Proving the ground-state spin of a square of two-orbital ions with 10 electrons as the hopping varies

The cluster has eight orbitals and 10 electrons, with model parameters in eV:
- ions A, B, C and D: orbitals a and b at ε = 0, with a raised by 0.3; U = 2, J = 0.3
Each atom has Σ εᵢnᵢ + U Σ nᵢ↑nᵢ↓, plus Kanamori's (U − 5J/2)nᵢnⱼ − 2J Sᵢ·Sⱼ + J(c†ᵢ↑c†ᵢ↓cⱼ↓cⱼ↑ + h.c.) for each pair of its orbitals. The hopping −t Σσ (c†ᵢσ cⱼσ + h.c.) has t = 0.6 for A(a)–B(a), B(a)–C(a), C(a)–D(a) and A(a)–D(a).

Let H(λ) be this Hamiltonian with every hopping multiplied by λ. E(S) is the finite model's lowest energy with 10 electrons and total spin S. Which spin is lowest at each point of 0.4 ≤ λ ≤ 1.6?

Lower bounds are rounded down, intervals where the spin is proved are rounded inwards, and those that contain a crossing outwards. Percentages come from the printed intervals.

Values on a grid prove nothing in between, but each E is a minimum of functions linear in λ, and so is concave. It therefore lies above the chord through any two lower bounds, between their points, and below the straight line ⟨H(λ)⟩ of any one trial state, whose slope is that state's hopping energy per unit λ. The lower bounds below come from verified Cholesky factorizations (the numbers of multiplets are 1176 for S = 0 and 1512 for S = 1; 8.4 s in all), and the lines from the lowest state at each point, rounded upwards.

λ | E(0) ≥ | line above E(0) | E(1) ≥ | line above E(1) | other spins ≥
0.4 | 12.0729 | 12.6522 − 1.448λ | 12.0566 | 12.6358 − 1.4478λ | 12.1460
0.6 | 11.7485 | 12.8067 − 1.7636λ | 11.7372 | 12.7695 − 1.7202λ | 11.8387
0.7 | 11.5669 | 12.8711 − 1.8629λ | 11.5604 | 12.8287 − 1.8117λ | 11.6592
0.8 | 11.3767 | 12.9277 − 1.9387λ | 11.3755 | 12.8837 − 1.8851λ | 11.4693
0.85 | 11.2789 | 12.9536 − 1.97λ | 11.2804 | 12.9098 − 1.9167λ | 11.3714
1 | 10.9775 | 13.0228 − 2.0452λ | 10.9867 | 12.9826 − 1.9957λ | 11.0688
1.2 | 10.5609 | 13.0999 − 2.1156λ | 10.5793 | 13.0688 − 2.0745λ | 10.6501
1.6 | 9.6956 | 13.2194 − 2.2023λ | 9.7193 | 13.2474 − 2.2049λ | 9.7800

The lines above E(0) from λ = 1.2 and 1.6 meet at λ ≈ 1.37832, at a height of 10.1839. The nearest rival chord, under E(1), is at 10.1959 there and clears both ends too, so S = 0 on that whole interval. Between λ = 0.8 and 0.85, the chord under E(0) minus the line 12.8837 − 1.8851λ above E(1) goes from 0.00108 to −0.002465, which gives S = 1 from 0.8 up to 0.815. Between λ = 0.85 and 0.8, the chord under E(1) minus the line 12.9536 − 1.97λ above E(0) goes from 0.0013 to −0.0021, which gives S = 0 from 0.85 down to 0.831. The points were chosen one at a time, each near the middle of a long stretch that was still open. Using every interval's chords and the lines from its two ends, they decide this much:

point added | proved | share of the range left open
0.4 and 1.6 | S = 1 on (0.4, 0.43); S = 0 on (1.51, 1.6) | 90%
1 | S = 1 on (0.4, 0.44); S = 0 on (0.97, 1.13) and (1.34, 1.6) | 62%
0.8 | S = 1 on (0.4, 0.455) and (0.793, 0.809); S = 0 on (0.911, 1.135) and (1.338, 1.6) | 54%
0.6 | S = 1 on (0.4, 0.68) and (0.759, 0.809); S = 0 on (0.911, 1.135) and (1.338, 1.6) | 32%
1.2 | S = 1 on (0.4, 0.68) and (0.759, 0.809); S = 0 on (0.911, 1.6) | 15%
0.85 | S = 1 on (0.4, 0.68) and (0.759, 0.815); S = 0 on (0.831, 1.6) | 7.9%
0.7 | S = 1 on (0.4, 0.815); S = 0 on (0.831, 1.6) | 1.3%

The triplet and the singlet cross somewhere in 0.815 ≤ λ ≤ 0.831. At λ = 0.8 their lines' slopes are −1.8851 and −1.9387, so raising λ favours the singlet.